Frustrating spins 3/2 on a 7-site fragment of the face-centred cubic lattice

All 7 sites have spin s = 3/2. H = Σ J Sᵢ·Sⱼ over 12 bonds:
J = 4 on 1–3, 1–4, 2–5, 2–6
J = 1 on 3–7, 4–7, 5–7, 6–7
J = x on 3–4, 3–5, 4–6, 5–6
As x rises from 0, bound the first point x* at which the ground state's total spin changes.

Bounds are rounded outwards (lower ones down, upper ones up), and the intercepts and slopes of the states' lines are rounded up. Percentages come from the printed bounds.

Write H = A + xB. For x ≤ 0, Lieb–Mattis applies to the sublattices {1,2,7} and {3,4,5,6}, of spins 3×3/2 = 9/2 and 4×3/2 = 6, so S = 3/2. Let E be the lowest energy with S = 3/2, and F that of the other 10 sectors. Certified diagonalization (0.2 s) gives, at x = 0:
S | multiplets | energy ≥ | slope ⟨B⟩ ≤
1/2 | 210 | −55.503 | 4.157
3/2 | 364 | −57.754 | 7.832
5/2 | 426 | −54.229 | 7.778
7/2 | 400 | −49.189 | 7.676
9/2 | 315 | −42.445 | 7.462
The 6 sectors left out have energy ≥ −32.448.

Split B into solvable pieces, with S(…) summing spins:
  S(3,6)·S(4,5) ≥ −3×(3 + 1) = −12
So B ≥ −12. By Weyl, F ≥ −55.503 − 12x while E's state at x = 0 gives E ≤ −57.753 + 7.832x, so x* ≥ 2.25/19.832 ≥ 0.113.

E and F are concave, so they lie above their chords and below their states' lines ⟨A⟩ + x⟨B⟩. The spin holds while one of E's lines is under F's chords, and has changed once one of F's lines is under E's chords. A coarse scan first finds the spin changed at x = 1, so start there.
x = 1: E ≥ −50.324 with line −57.203 + 6.881x, and F ≥ −51.744 (S = 1/2) with line −55.022 + 3.28x.
  −57.753 + 7.832x minus F's chord is −2.25 at 0 and 1.823 at 1, so x* ≥ 1×2.25/4.073 ≥ 0.55.
  −55.022 + 3.28x minus E's chord is 2.732 at 0 and −1.418 at 1, so x* ≤ 1×2.732/4.15 ≤ 0.66.
x = 0.6: E ≥ −53.181 with line −57.603 + 7.372x, and F ≥ −53.141 (S = 1/2) with line −55.354 + 3.69x.
  [0, 0.6] is safe: at worst, at 0.6, −53.179 < −53.141.
  −57.603 + 7.372x minus F's chord is −0.0388 at 0.6 and 1.513 at 1, so x* ≥ 0.6 + 0.4×0.0388/1.5518 ≥ 0.6100.
  −55.354 + 3.69x minus E's chord is 0.041 at 0.6 and −1.34 at 1, so x* ≤ 0.6 + 0.4×0.041/1.381 ≤ 0.6119.
x = 0.613: E ≥ −53.0853 with line −57.5957 + 7.3582x, and F ≥ −53.0927 (S = 1/2) with line −55.3471 + 3.6778x.
  −57.5957 + 7.3582x minus F's chord is −0.03978 at 0.6 and 0.0075766 at 0.613, so x* ≥ 0.6 + 0.013×0.03978/0.0473566 ≥ 0.6109.
  −55.3471 + 3.6778x minus E's chord is 0.04058 at 0.6 and −0.0073086 at 0.613, so x* ≤ 0.6 + 0.013×0.04058/0.0478886 ≤ 0.6111.

So 0.6109 ≤ x* ≤ 0.6111. The width is 0.033% of the lower end, and Weyl's bound reached 18% of that end. To first order in x, S = 1/2 would cross at (−55.503 + 57.754)/(7.832 − 4.157) ≈ 0.613. Classical spins start to cant near 0.500. Further diagonalization finds a ground state with S = 1/2 at x = 0.613, 1, 1.5 and 2; S = 3/2 at x = 3, 5 and 10.